# Decoupling the two spins with squares of Cholesky vectors: 4 electrons in 4 orbitals of fulminic acid

Fulminic acid (CHNO, SMILES C#[N+][O-]). Bond lengths in Å: C–N 1.15; N–O 1.18. We keep 4 electrons in 4 localized RHF/6-31G orbitals, and freeze the other 18. Filled in the mean field: 1 = σ(N–O), 2 = π(C–N). Empty: 3 = π*(C–N–O), 4 = σ*(N–O). The exchange integrals (pq|pq) listed below are rounded up, to keep the repulsion positive.

H = Σ h_pq E_pq + ½ Σ (pq|rs) (E_pq E_rs − δ_qr E_ps), where E_pq = a†_p↑ a_q↑ + a†_p↓ a_q↓. It is defined by these rounded integrals, in units of 5 millihartree, with h_pq = h_qp and (pq|rs) = (qp|rs) = (rs|pq). Any others are zero.
h11 = −629, h22 = −406, h33 = −320, h44 = −305, h14 = −35, h23 = 72
(11|11) = 179, (11|22) = 93, (11|33) = 98, (11|44) = 163, (22|22) = 108, (22|33) = 103, (22|44) = 87, (33|33) = 104, (33|44) = 95, (44|44) = 163
(12|12) = 6, (13|13) = 6, (14|14) = 41, (23|23) = 30, (24|24) = 4, (34|34) = 7
(11|23) = −33, (22|14) = 20, (22|23) = −11, (33|14) = 14, (33|23) = −8, (44|14) = −11, (44|23) = −30
(12|13) = −5, (12|24) = 4, (12|34) = −5, (13|24) = −4, (13|34) = 4, (14|23) = −10, (24|34) = −4

Proved bounds are rounded outwards, and the gaps between them come from the printed numbers. Means, estimates and other approximate numbers below are rounded one at a time, so a list of them can miss its exact total in the last digit, and one that shows as zero may just be small. The bounds and gains that are used to compare choices come from unrounded coefficients, so a proof with rounded ones can differ from them. Choices that are combined are tuned again together, so their gains do not simply add.

The aim is to bound the lowest energy E of 4 electrons from below. Every level has a state with two electrons of each spin. One spin then has 6 states, against 36 for both together. So the plan is to pay for the repulsion between opposite spins with squares, and to solve what is left for each spin exactly.

## A trial state

H is small enough to diagonalize numerically, so we use the ground state and its energy to choose a short trial state, allowing up to seven configurations and 26 determinants in all. For an upper bound, mix these configurations, where |2200⟩ means a†_1↑ a†_1↓ a†_2↑ a†_2↓ acting on the vacuum, and so on:
φ1 = |2200⟩
φ2 = |2020⟩
φ3 = |0202⟩
φ4 = |↑↑↓↓⟩ − 2|↑↓↑↓⟩ + |↑↓↓↑⟩ + |↓↑↑↓⟩ − 2|↓↑↓↑⟩ + |↓↓↑↑⟩
φ5 = |0022⟩
The determinant |2200⟩ has the energy −2·629 − 2·406 + 179 + 108 + 4·93 − 2·6 = −1423. By the Slater–Condon rules, the lower triangle of ⟨φi|H + 1423|φj⟩ is
φ1: 0
φ2: 30, 188
φ3: 41, 0, 612
φ4: −60, −30, −30, 5208
φ5: 0, 41, 30, −60, 806
Take ψ = 100 φ1 − 15 φ2 − 7 φ3 + φ4 + φ5. Then ⟨ψ|H + 1423|ψ⟩ = −81548 and ⟨ψ|ψ⟩ = 10287, so E ≤ −1423 − 81548/10287 ≤ −1430.92.

## The repulsion between the spins

For one spin, let δn1 be the occupation of orbital 1 less its value in φ1, let T12 = a†_1 a_2 + a†_2 a_1, and so on, and let X_pq be δn_p for p = q and T_pq for p < q. Then
H = −473 + H↑ + H↓ + C, with C = Σ (pq|rs) X_pq↑ X_rs↓.
Here H↑ has all the terms that act only on up electrons, along with the mean field of the down electrons in φ1, and likewise H↓. Eliminate δn4, since the δn add up to zero, and factorize C by Cholesky's method, each time taking the largest remaining diagonal element among the T that excite φ1. With the vectors rounded, and their weights lowered to keep the rest positive,
C = 40.7 L1↑ L1↓ + 27.5 L2↑ L2↓ + 5.9 L3↑ L3↓ + 1.3 L4↑ L4↓ + C′
L1 = T14 + 0.27 δn1 + 0.76 δn2 + 0.61 δn3 − 0.24 T23
L2 = T23 − 0.01 δn1 + 0.96 δn2 + 1.01 δn3 − 0.01 T14
L3 = T13 − 0.83 T12 − 0.67 T24 + 0.67 T34
L4 = T24 + 0.53 T12 − 0.03 T13 − T34
Exact elimination shows that the matrix of C′ is positive too, so C′ is a sum of more such terms.

## The plain squares

The square (L↑ + L↓)² shows that L↑ L↓ ≥ −½ L↑² − ½ L↓². Using this for every term cancels the repulsion within each spin too, and leaves each spin the one-electron operator
F = −515.5 − 201 δn1 − 78 δn2 + 8.5 δn3 + 87.5 δn4 + 6.5 T14 − 2 T23
Its lowest eigenvalue, rounded down and checked in exact arithmetic, gives Onsager's bound, E ≥ −473 − 2·515.7 = −1504.4, which is about 73.48 below the upper bound. In φ1, each T_ia from a filled to an empty orbital has ⟨T_ia²⟩ = 1, so these squares have the mean Σ (ia|ia) = 6 + 41 + 30 + 4 = 81.

## Squares that nearly vanish

Let A be the anti-Hermitian partner of L, with a†_i a_a − a†_a a_i in place of each such T_ia, and no other terms. Then L + A annihilates φ1. For any w > 0 and any y,
w |L↑ + y A↑ + L↓/4w|² = ½ L↑ L↓ + w |L↑ + y A↑|² + L↓²/16w,
where |B|² = B†B, and the same square with the spins exchanged pays for the other half. The plain square has w = ¼ and y = 0. With y near 1, a larger w lowers φ1 less, but lowers the state that L excites more. Suppose that L has the weight K, and that the state excited by its first T lies Δ above φ1 in F. If nothing else mattered, the best values would be w = √(Δ² + K²)/4K and y = Δ/√(Δ² + K²), and would raise the bound by K + Δ − √(Δ² + K²).

That estimate takes each vector alone, and ignores all other states and terms. The last column is what each really adds to those above it, with every w and y tuned (computed, not proved).

| vector | K | Δ | estimated w | estimated gain | computed gain |
| --- | --- | --- | --- | --- | --- |
| L1 | 40.7 | 288.5 | 1.8 | 37.84 | 38.48 |
| L2 | 27.5 | 86.5 | 0.8 | 23.23 | 20.33 |
| L3 | 5.9 | 209.5 | 8.9 | 5.82 | 8.30 |
| L4 | 1.3 | 165.5 | 31.8 | 1.29 | 0.86 |

Treat L1, L2, L3 and L4, and keep the plain squares for the rest. Each spin is then left with the matrix F − Σ K (w |L + y A|² + L²/16w − ½ L²). Rounding can spoil the best w and y, so for a proof we tune them three times, with different safety margins, and keep the best rounded set.
Tuning gives (w, y) = (1.05, 0.98) for L1, (w, y) = (0.56, 0.9) for L2, (w, y) = (1.77, 1.06) for L3 and (w, y) = (1.45, 0.85) for L4. With one spin's occupations written in a row, the diagonal elements of its matrix are then about
1100: −481.6, 1010: −475.6, 0110: −364.0, 1001: −400.9, 0101: −377.3, 0011: −414.1
Its lowest eigenvector has a weight of about 0.19 on the mean field, and its lowest eigenvalue is at least −481.75. So E ≥ −473 − 2·481.75 = −1436.5.

The lower bound is at most 5.58 below the upper bound. Evaluating each nonnegative part in ψ shows where that slack lies.

| part | slack |
| --- | --- |
| the squares for L1 | 1.14 |
| the squares for L2 | 0.89 |
| the squares for L3 | 0.96 |
| the squares for L4 | 0.29 |
| the plain squares for the rest of C | 0.98 |
| each spin's matrix, above its lowest eigenvalue | 1.31 |
| rounding of the total and of the rows above | 0.01 |

We also tried measuring each X in the squares from a new centre, found by a numerical search. A proof with the new centres raises the bound by only about 0.32, so keep the simpler one.

## Result

So −1436.50 ≤ E ≤ −1430.92 is proved for this Hamiltonian. The window is 5.58 wide (about 28 millihartree), against the 7.92 by which the upper bound lies below the mean-field determinant. Diagonalizing in floating point gives E ≈ −1431.05, which isn't part of the proof.

# The same method for one C–N π bond and one N–O σ bond of fulminic acid with its N–O bond stretched to 1.55 Å

Fulminic acid (CHNO, SMILES C#[N+][O-]), with its N–O bond stretched from 1.18 to 1.55 Å. Bond lengths in Å: C–N 1.15. We keep 4 electrons in 4 localized RHF/6-31G orbitals, and freeze the other 18. Filled in the mean field: 1 = σ(N–O), 2 = π(C–N). Empty: 3 = π*(C–N), 4 = σ*(N–O). The exchange integrals (pq|pq) listed below are rounded up, to keep the repulsion positive.

H = Σ h_pq E_pq + ½ Σ (pq|rs) (E_pq E_rs − δ_qr E_ps), where E_pq = a†_p↑ a_q↑ + a†_p↓ a_q↓. It is defined by these rounded integrals, in millihartree, with h_pq = h_qp and (pq|rs) = (qp|rs) = (rs|pq). Any others are zero.
h11 = −2470, h22 = −1989, h33 = −1572, h44 = −1369, h14 = −295, h23 = 346
(11|11) = 731, (11|22) = 464, (11|33) = 465, (11|44) = 585, (22|22) = 532, (22|33) = 526, (22|44) = 334, (33|33) = 544, (33|44) = 344, (44|44) = 753
(12|12) = 39, (13|13) = 44, (14|14) = 149, (23|23) = 161, (24|24) = 11, (34|34) = 15
(11|14) = 104, (11|23) = −169, (22|14) = 105, (22|23) = −48, (33|14) = 101, (33|23) = −25, (44|14) = −95, (44|23) = −105
(12|13) = −40, (12|24) = 19, (12|34) = −22, (13|24) = −19, (13|34) = 23, (14|23) = −52, (24|34) = −11

The aim is to bound the lowest energy E of 4 electrons from below. Every level has a state with two electrons of each spin. One spin then has 6 states, against 36 for both together.

## A trial state

H is small enough to diagonalize numerically, so we use the ground state and its energy to choose a short trial state, allowing up to seven configurations and 26 determinants in all. For an upper bound, mix these configurations, where |↑20↓⟩ means a†_1↑ a†_2↑ a†_2↓ a†_4↓ acting on the vacuum, and so on:
φ1 = |2200⟩
φ2 = |2020⟩
φ3 = |0202⟩
φ4 = |↑↑↓↓⟩ − 2|↑↓↑↓⟩ + |↑↓↓↑⟩ + |↓↑↑↓⟩ − 2|↓↑↓↑⟩ + |↓↓↑↑⟩
φ5 = |0220⟩
φ6 = |↑20↓⟩ − |↓20↑⟩
φ7 = |0022⟩
The determinant |2200⟩ has the energy −2·2470 − 2·1989 + 731 + 532 + 4·464 − 2·39 = −5877. By the Slater–Condon rules, the lower triangle of ⟨φi|H + 5877|φj⟩ is
φ1: 0
φ2: 161, 840
φ3: 149, 0, 1760
φ4: −312, −180, −180, 15864
φ5: 44, 39, 15, 132, 1613
φ6: 0, 0, −398, 384, 46, 1744
φ7: 0, 149, 161, −312, 11, 0, 2638
Take ψ = 200 φ1 − 36 φ2 − 17 φ3 + 3 φ4 − 4 φ5 − 4 φ6 + 3 φ7. Then ⟨ψ|H + 5877|ψ⟩ = −2007904 and ⟨ψ|ψ⟩ = 41750, so E ≤ −5877 − 2007904/41750 ≤ −5925.0.

## The repulsion between the spins

For one spin, let δn1 be the occupation of orbital 1 less its value in φ1, let T12 = a†_1 a_2 + a†_2 a_1, and so on, and let X_pq be δn_p for p = q and T_pq for p < q. Then
H = −2191 + H↑ + H↓ + C, with C = Σ (pq|rs) X_pq↑ X_rs↓.
Eliminate δn4, since the δn add up to zero, and factorize C by Cholesky's method, each time taking the largest remaining diagonal element among the T that excite φ1. With the vectors rounded, and their weights lowered to keep the rest positive,
C = 160 L1↑ L1↓ + 131 L2↑ L2↓ + 43 L3↑ L3↓ + 3 L4↑ L4↓ + C′
L1 = T23 − 0.4 δn1 + 0.35 δn2 + 0.5 δn3 − 0.32 T14
L2 = T14 + 1.35 δn1 + 1.64 δn2 + 1.67 δn3 − 0.01 T23
L3 = T13 − 0.91 T12 − 0.43 T24 + 0.52 T34
L4 = T24 + 0.71 T12 − 0.17 T13 − 0.45 T34
Exact elimination shows that the matrix of C′ is positive too, so C′ is a sum of more such terms.

## The plain squares

The square (L↑ + L↓)² shows that L↑ L↓ ≥ −½ L↑² − ½ L↓². Using this for every term cancels the repulsion within each spin too, and leaves each spin the one-electron operator
F = −2025.5 − 561.5 δn1 − 368.5 δn2 + 28 δn3 + 5 δn4 + 97.5 T14 − 26 T23
Its lowest eigenvalue, rounded down and checked in exact arithmetic, gives Onsager's bound, E ≥ −2191 − 2·2043.6 = −6278.2, which is about 353.2 below the upper bound. In φ1, each T_ia from a filled to an empty orbital has ⟨T_ia²⟩ = 1, so these squares have the mean Σ (ia|ia) = 44 + 149 + 161 + 11 = 365.

## Squares that nearly vanish

The last column is what each really adds to those above it, with every w and y tuned (computed, not proved).

| vector | K | Δ | estimated w | estimated gain | computed gain |
| --- | --- | --- | --- | --- | --- |
| L1 | 160 | 396.5 | 0.7 | 128.9 | 125.0 |
| L2 | 131 | 566.5 | 1.1 | 116.1 | 130.0 |
| L3 | 43 | 589.5 | 3.4 | 41.4 | 51.8 |
| L4 | 3 | 373.5 | 31.1 | 3.0 | 2.6 |

Treat L1, L2, L3 and L4, and keep the plain squares for the rest.
Tuning gives (w, y) = (0.53, 0.87) for L1, (w, y) = (0.59, 1.13) for L2, (w, y) = (0.95, 1.12) for L3 and (w, y) = (1.01, 1.06) for L4. With one spin's occupations written in a row, the diagonal elements of its matrix are then about
1100: −1887, 1010: −1834, 0110: −1644, 1001: −1773, 0101: −1799, 0011: −1880
Its lowest eigenvector has a weight of about 0.94 on the mean field, and its lowest eigenvalue is at least −1889. So E ≥ −2191 − 2·1889 = −5969.

The lower bound is at most 44.0 below the upper bound.

| part | slack |
| --- | --- |
| the squares for L1 | 3.7 |
| the squares for L2 | 18.5 |
| the squares for L3 | 7.8 |
| the squares for L4 | 0.5 |
| the plain squares for the rest of C | 5.4 |
| each spin's matrix, above its lowest eigenvalue | 8.0 |
| rounding of the total and of the rows above | 0.1 |

## Recentring

Each spin can now move away from the mean field without paying for the repulsion between the two spins' displacements. To make it pay, measure each X from a new centre x. Then
C = Σ (pq|rs) [(X↑ − x)_pq (X↓ − x)_rs + x_pq (X↑ + X↓ − x)_rs].
Treat the first term as before, with the same A, and give each spin its own linear term and half of the constant. The best centres are the means of the X in the lowest state, or mixture of states, that results.

In the present eigenvector, the largest means are about −0.04 for δn1, −0.29 for T14 and 0.21 for T23. A numerical search leads to the centres −0.03 for δn1, −0.04 for δn2, 0.04 for δn3, 0.03 for δn4, −0.03 for T14 and −0.02 for T23.
Tuning gives (w, y) = (0.59, 0.85) for L1, (w, y) = (0.68, 0.98) for L2, (w, y) = (0.91, 1.1) for L3 and (w, y) = (0.91, 1) for L4. With one spin's occupations written in a row, the diagonal elements of its matrix are then about
1100: −1883, 1010: −1853, 0110: −1643, 1001: −1755, 0101: −1779, 0011: −1872
Its lowest eigenvector has a weight of about 0.99 on the mean field, and its lowest eigenvalue is at least −1883.1. So E ≥ −2191 − 2·1883.1 = −5957.2.

The lower bound is at most 32.2 below the upper bound.

| part | slack |
| --- | --- |
| the squares for L1 | 2.8 |
| the squares for L2 | 13.0 |
| the squares for L3 | 7.6 |
| the squares for L4 | 0.5 |
| the plain squares for the rest of C | 5.4 |
| each spin's matrix, above its lowest eigenvalue | 2.8 |
| rounding of the total and of the rows above | 0.1 |

## Result

So −5957.2 ≤ E ≤ −5925.0 is proved for this Hamiltonian. The window is 32.2 millihartree wide, against the 48 by which the upper bound lies below the mean-field determinant. Diagonalizing in floating point gives E ≈ −5925.7, which isn't part of the proof.

# The same method for 4 electrons in 4 orbitals of fulminic acid with its N–O bond stretched to 2.60 Å

Fulminic acid (CHNO, SMILES C#[N+][O-]), with its N–O bond stretched from 1.18 to 2.60 Å. It lies along z. Bond lengths in Å: C–N 1.15. We keep 4 electrons in 4 localized RHF/6-31G orbitals, and freeze the other 18. Filled in the mean field: 1 = sp(N), 2 = πx(C–N). Empty: 3 = πx*(C–N), 4 = pz(O). The exchange integrals (pq|pq) listed below are rounded up, to keep the repulsion positive.

H = Σ h_pq E_pq + ½ Σ (pq|rs) (E_pq E_rs − δ_qr E_ps), where E_pq = a†_p↑ a_q↑ + a†_p↓ a_q↓. It is defined by these rounded integrals, in units of 5 millihartree, with h_pq = h_qp and (pq|rs) = (qp|rs) = (rs|pq). Any others are zero.
h11 = −466, h22 = −389, h33 = −316, h44 = −157, h14 = 24, h23 = 69
(11|11) = 152, (11|22) = 96, (11|33) = 100, (11|44) = 51, (22|22) = 104, (22|33) = 105, (22|44) = 36, (33|33) = 111, (33|44) = 36, (44|44) = 160
(12|12) = 9, (13|13) = 12, (14|14) = 3, (23|23) = 33, (24|24) = 1, (34|34) = 1
(11|14) = −11, (11|23) = −35, (22|14) = −7, (22|23) = −8, (33|14) = −7, (33|23) = −5, (44|14) = 8, (44|23) = −7
(12|13) = −9, (12|24) = −1, (12|34) = 1, (13|24) = 1, (13|34) = −1, (14|23) = 3

The aim is to bound the lowest energy E of 4 electrons from below. Every level has a state with two electrons of each spin. One spin then has 6 states, against 36 for both together.

## A trial state

H is small enough to diagonalize numerically, so we use the ground state and its energy to choose a short trial state, allowing up to seven configurations and 26 determinants in all. For an upper bound, mix these configurations, where |2200⟩ means a†_1↑ a†_1↓ a†_2↑ a†_2↓ acting on the vacuum, and so on:
φ1 = |2200⟩
φ2 = |2020⟩
φ3 = |0220⟩
φ4 = |↑↑↓↓⟩ − 2|↑↓↑↓⟩ + |↑↓↓↑⟩ + |↓↑↑↓⟩ − 2|↓↑↓↑⟩ + |↓↓↑↑⟩
The determinant |2200⟩ has the energy −2·466 − 2·389 + 152 + 104 + 4·96 − 2·9 = −1088. By the Slater–Condon rules, the lower triangle of ⟨φi|H + 1088|φj⟩ is
φ1: 0
φ2: 33, 163
φ3: 12, 9, 247
φ4: 18, 12, −6, 2328
Take ψ = 100 φ1 − 19 φ2 − 4 φ3 − φ4. Then ⟨ψ|H + 1088|ψ⟩ = −71701 and ⟨ψ|ψ⟩ = 10389, so E ≤ −1088 − 71701/10389 ≤ −1094.90.

## The repulsion between the spins

For one spin, let δn1 be the occupation of orbital 1 less its value in φ1, let T12 = a†_1 a_2 + a†_2 a_1, and so on, and let X_pq be δn_p for p = q and T_pq for p < q. Then
H = −448 + H↑ + H↓ + C, with C = Σ (pq|rs) X_pq↑ X_rs↓.
Eliminate δn4, since the δn add up to zero, and factorize C by Cholesky's method, each time taking the largest remaining diagonal element among the T that excite φ1. With the vectors rounded, and their weights lowered to keep the rest positive,
C = 32.8 L1↑ L1↓ + 11.9 L2↑ L2↓ + 2.7 L3↑ L3↓ + 0.9 L4↑ L4↓ + C′
L1 = T23 − 0.85 δn1 − 0.03 δn2 + 0.06 δn3 + 0.09 T14
L2 = T13 − 0.75 T12 + 0.08 T24 − 0.08 T34
L3 = T14 − 6.03 δn1 − 5.45 δn2 − 5.55 δn3 + 0.02 T23
L4 = T24 − 0.31 T12 + 0.05 T13 + 0.08 T34
Exact elimination shows that the matrix of C′ is positive too, so C′ is a sum of more such terms.

## The plain squares

The square (L↑ + L↓)² shows that L↑ L↓ ≥ −½ L↑² − ½ L↓². Using this for every term cancels the repulsion within each spin too, and leaves each spin the one-electron operator
F = −344.5 − 58 δn1 − 62.5 δn2 + 15.5 δn3 − 65.5 δn4 − 9.5 T14 − 6 T23
Its lowest eigenvalue, rounded down and checked in exact arithmetic, gives Onsager's bound, E ≥ −448 − 2·358.93 = −1165.86, which is about 70.96 below the upper bound. In φ1, each T_ia from a filled to an empty orbital has ⟨T_ia²⟩ = 1, so these squares have the mean Σ (ia|ia) = 12 + 3 + 33 + 1 = 49.

## Squares that nearly vanish

The last column is what each really adds to those above it, with every w and y tuned (computed, not proved).

| vector | K | Δ | estimated w | estimated gain | computed gain |
| --- | --- | --- | --- | --- | --- |
| L1 | 32.8 | 78 | 0.6 | 26.18 | 19.72 |
| L2 | 11.9 | 73.5 | 1.6 | 10.94 | 2.93 |
| L3 | 2.7 | −7.5 | no room | no room | 2.35 |
| L4 | 0.9 | −3 | no room | no room | 0.16 |

Treat L1, L2 and L3, and keep the plain squares for the rest.
Tuning gives (w, y) = (0.34, 0.98) for L1, (w, y) = (0.36, 1.44) for L2 and (w, y) = (0.25, 0.92) for L3. With one spin's occupations written in a row, the diagonal elements of its matrix are then about
1100: −330.3, 1010: −299.3, 0110: −293.5, 1001: −344.8, 0101: −344.5, 0011: −331.9
Its lowest eigenvector has a weight of about 0.09 on the mean field, and its lowest eigenvalue is at least −346.43. So E ≥ −448 − 2·346.43 = −1140.86.

The lower bound is at most 45.96 below the upper bound.

| part | slack |
| --- | --- |
| the squares for L1 | 3.20 |
| the squares for L2 | 5.09 |
| the squares for L3 | 1.42 |
| the plain squares for the rest of C | 1.77 |
| each spin's matrix, above its lowest eigenvalue | 34.48 |

## Recentring

Each spin can now move away from the mean field without paying for the repulsion between the two spins' displacements. To make it pay, measure each X from a new centre x.

In the present eigenvector, the largest means are about −0.91 for δn1, 0.91 for δn4 and 0.58 for T14. With every vector treated, and the centres tuned to suit, going back to the plain square would lose about 0.55 for L4 (computed, not proved). So treat L4 too. For that choice, a numerical search leads to the centres −0.06 for δn1, −0.05 for δn2, 0.05 for δn3, 0.06 for δn4, 0.07 for T14 and −0.03 for T23.
Tuning gives (w, y) = (0.5, 0.84) for L1, (w, y) = (0.59, 0.94) for L2, (w, y) = (0.31, 1.1) for L3 and (w, y) = (0.6, 0.95) for L4. With one spin's occupations written in a row, the diagonal elements of its matrix are then about
1100: −327.5, 1010: −311.2, 0110: −294.3, 1001: −325.4, 0101: −323.5, 0011: −323.6
Its lowest eigenvector has a weight of about 0.98 on the mean field, and its lowest eigenvalue is at least −327.69. So E ≥ −448 − 2·327.69 = −1103.38.

The lower bound is at most 8.48 below the upper bound.

| part | slack |
| --- | --- |
| the squares for L1 | 1.01 |
| the squares for L2 | 2.08 |
| the squares for L3 | 2.16 |
| the squares for L4 | 0.19 |
| the plain squares for the rest of C | 1.50 |
| each spin's matrix, above its lowest eigenvalue | 1.55 |
| rounding of the total and of the rows above | −0.01 |

## Result

So −1103.38 ≤ E ≤ −1094.90 is proved for this Hamiltonian. The window is 8.48 wide (about 42 millihartree), against the 6.9 by which the upper bound lies below the mean-field determinant. Diagonalizing in floating point gives E ≈ −1094.98, which isn't part of the proof.